Six-state clock model on the hcp lattice, with J₁, J₁′, J₂ and J₄

The infinite hcp lattice consists of the integer points (x, y, z) with x − y ≡ 0 mod 3 for even z and x − y ≡ 1 mod 3 for odd z, with metric R² = x² + xy + y² + 2z². Each site has an angle φ that is a multiple of 60°, and H = Σ 2J cos(φᵢ − φⱼ), counting each pair once, with couplings labelled by symmetry class.

class | R² | example | pairs per site
1 | 3 | (0,0,0) to (1,1,0), Δz = 0 | 3
1′ | 3 | (0,0,0) to (1,0,1), Δz = ±1 | 3
2 | 6 | (0,0,0) to (0,2,1) | 3
4 | 9 | (0,0,0) to (2,1,1), Δz = ±1 | 6

Bound the ground-state energy per site, E₀, for (J₁, J₁′, J₂, J₄) = (−5, −4, 4, 1) and (5, −5, −1, −1).

With spatial averages C = ⟨2cos(φᵢ − φⱼ)⟩, the energy per site is E = 3J₁C₁ + 3J₁′C₁′ + 3J₂C₂ + 6J₄C₄. An inequality that holds in every state of a small cluster can be averaged over all the cluster's symmetry images. That makes it a linear constraint on these moments in any configuration, periodic or not. Below, a, b, c, … are the values on a cluster's sites, in order, and brackets give the classes of their pairs. Each step adds a constraint that the last optimum violates, and minimizes E again. The steps were picked from a wider search, with the final certificate known.

For (−5, −4, 4, 1), E = −15C₁ − 12C₁′ + 12C₂ + 6C₄. Term by term, E ≥ −90 at the moments (C₁, C₁′, C₂, C₄) = (2, 2, −2, −2).
On the right triangle a (0,0,0), b (1,1,0), c (0,2,1) [ab in class 1; bc in 1′; ac in 2], with [ab] for 2cos(a − b), −2[ab] + [ac] − [bc] ≥ −4 in all 6³ states, so L₁ = 4 − 2C₁ − C₁′ + C₂ ≥ 0. It was −4 at the last optimum; now linear programming gives E ≥ −60 at (0, 2, −2, −2).
On the sites of L₁, −[ab] + [ac] − 2[bc] ≥ −4 in all 6³ states, so L₂ = 4 − C₁ − 2C₁′ + C₂ ≥ 0. It was −2; now E ≥ −54 at (2/3, 2/3, −2, −2).
On the triangle a (0,0,0), b (1,1,0), c (0,−1,1) [ab in 1; ac in 1′; bc in 4], −[ab] − [ac] + 2[bc] ≥ −4 in all 6³ states, so L₃ = 4 − C₁ − C₁′ + 2C₄ ≥ 0. It was −4/3; now E ≥ −50 at (2/3, 2/3, −2, −4/3).
On the sites of L₁, −[ab] + 2[ac] − [bc] ≥ −4 in all 6³ states, so L₄ = 4 − C₁ − C₁′ + 2C₂ ≥ 0. It was −4/3; now E ≥ −45 at (1, 1, −1, −1).
On the square a (0,0,0), b (1,1,0), c (−1,1,1), d (0,2,1) [ab, cd in 1; ac, bd in 1′; ad, bc in 2], −[ab] − [ac] + [ad] + [bc] − [bd] − [cd] ≥ −4 in all 6⁴ states, so L₅ = 2 − C₁ − C₁′ + C₂ ≥ 0. It was −1; now E ≥ −42 at (2, −2, −2, −2).
The certificate is E + 42 = 12L₅ + 3(2 − C₁) + 6(2 + C₄), in which no term is negative. From above, a search of periodic cells suggests φ = 180° where z ≡ 0 mod 2; otherwise φ = 0° (2-site cell). Per cell 2cos(φᵢ − φⱼ) sums to 12 over 6, −12 over 6, −12 over 6 and −24 over 12 pairs, which matches the optimum, so E₀ = −42.
Relative to the ordering energy (a uniformly random configuration’s energy minus this one’s), 42, the gap went 114%, 43%, 29%, 19%, 7.1%, 0, and dropping one constraint reopens it to 7.1% (L₅). For general couplings the multipliers are −3J₁′ − 3J₂ on L₃, 3J₂ on L₅, 3J₁′ − 3J₁ on (2 − C₁) and 6J₁′ + 6J₂ + 6J₄ on (2 + C₄). Varying J₂ alone, the proof holds for 3 ≤ J₂ ≤ 4.

For (5, −5, −1, −1), E = 15C₁ − 15C₁′ − 3C₂ − 6C₄. With L₁ to L₅, E ≥ −78 at (−2, 2, 2, 2).
On a (0,0,0), b (1,1,0), c (−1,2,0), d (0,−1,1), e (2,1,1), add these lines, whose means follow the arrows:
  9([ac] + [bc]) + 6[ab] → 24C₁
  −4([ad] + [be]) → −8C₁′
  −8([ae] + [bd]) − 9([cd] + [ce]) → −34C₄
Over 6⁵ states the least sum is −48, so L₆ = 24 + 12C₁ − 4C₁′ − 17C₄ ≥ 0. It was −42; now E ≥ −1074/17 at (−2, 2, 2, −8/17).
On the octahedron a (2,−1,0), b (0,0,0), c (1,1,0), d (1,0,1), e (2,1,1), f (0,2,1), add:
  7([ac] + [bc] + [de] + [df]) + 4([ab] + [ef]) → 36C₁
  −7([ad] + [bd] + [ce] + [cf]) − 12[cd] → −40C₁′
  −4([ae] + [bf]) → −8C₂
  −4([af] + [be]) → −8C₄
Over 6⁶ states the least sum is −40, so L₇ = 10 + 9C₁ − 10C₁′ − 2C₂ − 2C₄ ≥ 0. It was −528/17; now E ≥ −267/14 at (9/7, 19/14, 2, 2).
On the sites of L₆, add:
  5([ac] + [bc]) + 2[ab] → 12C₁
  −2([ad] + [be]) → −4C₁′
  −6([ae] + [bd]) − 7([cd] + [ce]) → −26C₄
Over 6⁵ states the least sum is −36, so L₈ = 18 + 6C₁ − 2C₁′ − 13C₄ ≥ 0. It was −3; now E ≥ −19 at (0, 1/3, 2, 4/3).
On the sites of L₇, add:
  5([ac] + [bc] + [de] + [df]) + 4([ab] + [ef]) → 28C₁
  −5([ad] + [bd] + [ce] + [cf]) − 6[cd] → −26C₁′
  −4([ae] + [bf]) → −8C₂
  −4([af] + [be]) → −8C₄
Over 6⁶ states the least sum is −28, so L₉ = 14 + 14C₁ − 13C₁′ − 4C₂ − 4C₄ ≥ 0. It was −11/3; now E ≥ −635/34 at (11/51, 50/51, −9/34, 4/3).
The certificate is E + 635/34 = (23/204)L₆ + (45/34)L₇ + (1/12)L₈ + (3/34)L₉. Take φ = 0° everywhere. Per cell 2cos(φᵢ − φⱼ) sums to 12 over 6, 12 over 6, 12 over 6 and 24 over 12 pairs, and the moments are (2, 2, 2, 2), so −635/34 ≤ E₀ ≤ −18. The gap, (23/204)·6 = 23/34, comes from L₆ = 6. The search did not close it.
Relative to the ordering energy, 18, the gap went 333%, 251%, 6.0%, 5.6%, 3.8%, and dropping one constraint widens it to 6.6% (L₆), 8.9% (L₇), 5.0% (L₈) or 5.6% (L₉).

The searches whose results were kept took 0.2 s.